Closed-form bounds for a C₂₄H₁₆ non-Kekulé diradical with five hexagons in the Hubbard model

The molecule is C₂₄H₁₆, with the SMILES [CH2]c1cc2c3c(c4ccccc4c(-c4ccccc4)c3c1)[CH]C=C2. Its 24 carbons, numbered in that order, have one π orbital each, and the 28 bonds are 1–2–…–19, 20–21, 22–23–24, 2–21, 4–24, 5–20, 6–22, 7–12, 13–20 and 14–19. The Hamiltonian is H = −t Σ hᵢⱼ + U Σ nᵢ↑nᵢ↓, where hᵢⱼ = Σσ (c†ᵢσ cⱼσ + h.c.) hops along a bond. Here t = 1 and U = 12, so energies are in units of t.

We bracket E₀, the lowest energy of this finite lattice model with 24 π electrons, from the bond graph and its spectrum. Working figures are rounded, while bounds come from interval arithmetic.

Bounds are rounded outwards (lower ones down, upper ones up), and working figures to the nearest. Gaps and percentages come from the printed bounds, and a percentage after “at least” is rounded down.

The graph is bipartite, with the 13 atoms 1, 3, 5, 7, 9, 11, 13, 15, 17, 19, 21, 22 and 24 on one sublattice and 11 on the other, so by Lieb's theorem the ground state has spin 1. Its adjacency matrix A has two zero eigenvalues, and the others are ±x, where y = x² solves y¹¹ − 28y¹⁰ + 337y⁹ − … − 1220 = 0. So x = 2.58417, 2.16798, 2.06746, 1.80262, 1.58383, 1.33561, 1.15694, 1 (three times) and 0.68354. Dropping the repulsion gives E₀ ≥ −2Σx ≥ −32.765.

At half filling the repulsion equals 6Σ(nᵢ − 1)². Give each atom all of its repulsion and half of each hop. Its d neighbours act as one orbital with hopping √d/2, so that star's lowest energy is 3 − √(9 + d). With one of degree 1, 14 of degree 2 and nine of degree 3, E₀ ≥ −0.1623 − 14×0.3167 − 9×0.4642 = −8.7739.

Langer and Mattis's bound splits H − 72 by spin, into two copies of Tσ + 3Σsᵢ(nᵢσ − ½), where Tσ is one spin's hopping and sᵢ = 2nᵢ,−σ − 1 = ±1 is conserved. With s the diagonal matrix of those signs, each is at least −½tr√(A² + 9 − 3(As + sA)). Changing sign on one sublattice reverses only the last term, so by concavity it can be dropped:
E₀ ≥ 72 − tr√(A² + 9) ≈ 72 − 2(3.9595 + 3.7014 + 3.6434 + 3.4999 + 3.3924 + 3.2839 + 3.2154 + 3×3.1623 + 3.0769) − 2×3 = −8.5194, and the certified bound is E₀ ≥ −8.520.

Counting closed walks avoids the eigenvalues. From tr A² = 56, Jensen's inequality gives E₀ ≥ 72 − 24√(7/3 + 9) ≥ −8.797. The graph has 28 bonds, 41 two-bond paths, 61 three-bond paths, nine three-armed stars and five 6-cycles, so tr A⁴ = 2×28 + 4×41 = 220 and tr A⁶ = 2×28 + 12×41 + 6×61 + 12×9 + 12×5 = 1082. The Gauss rule with these moments of y = x² has nodes at the roots of 134y² − 853y + 762, 1.075 and 5.291, with weights 16.836 and 7.164. It can only overestimate √(y + 9), whose fourth derivative is negative, so E₀ ≥ −8.522, which recovers 99% of the 0.277 that Jensen lost.

For upper bounds, let the two spins fill the negative levels of −A with opposite staggered potentials ±Δ. At Δ = 5.8, with ω = √(x² + Δ²), each eigenvalue ±x contributes −x²/ω to the hopping energy and Δ/ω to the total staggered moment.

x | eigenvalues | ω | x²/ω | Δ/ω
2.58417 | 2 | 6.34964 | 1.05170 | 0.91344
2.16798 | 2 | 6.19194 | 0.75907 | 0.93670
2.06746 | 2 | 6.15747 | 0.69418 | 0.94195
1.80262 | 2 | 6.07367 | 0.53500 | 0.95494
1.58383 | 2 | 6.01236 | 0.41723 | 0.96468
1.33561 | 2 | 5.95179 | 0.29972 | 0.97450
1.15694 | 2 | 5.91426 | 0.22632 | 0.98068
1.00000 | 6 | 5.88558 | 0.16991 | 0.98546
0.68354 | 2 | 5.84014 | 0.08000 | 0.99313
0.00000 | 2 | 5.80000 | 0.00000 | 1.00000

The hopping energy is −9.14590, and the moment per atom is m = 0.968033. Each atom's double occupancy is (1 − mᵢ²)/4, and uneven moments only lower the total, so this spin-density wave's repulsion is at most 72(1 − m²) ≈ 4.52967, and E₀ ≤ −4.616. A self-consistent unrestricted determinant reaches −4.620, with |n↑ − n↓| = 0.99 (1), 0.97 (3, 8, 9, 10, 11, 15, 16, 17, 18, 19, 21, 22, 23, 24) and 0.96 (2, 4, 5, 6, 7, 12, 13, 14, 20) on the atoms in brackets.

A product of singlets puts the six-electron ground state on the hexagons {2, 3, 4, 5, 20, 21}, {7, 8, 9, 10, 11, 12} and {14, 15, 16, 17, 18, 19} (at most −1.3998 each) and the two-electron one on 6–22 and 23–24 (6 − √40 = −0.3246 each), and leaves one electron on each of atoms 1 and 13. The other eight bonds average to zero, so E₀ ≤ −4.848.

With the product of singlets, −8.520 ≤ E₀ ≤ −4.848, a gap of 76% of that state's binding energy from separate atoms. A matrix-product state of bond dimension 200 reaches −5.982, so at least 30% of that gap is on the upper side. The ground state is also a trial state at any other U′, with energy E₀ + (U′ − 12)D, where D = Σ⟨nᵢ↑nᵢ↓⟩. Langer and Mattis's bound is −13.597 at U′ = 6.5 and −3.858 at U′ = 28.5, so (−3.858 + 5.982)/16.5 ≤ D ≤ (−5.982 + 13.597)/5.5. The mean double occupancy D/24 therefore lies between 0.005 and 0.058.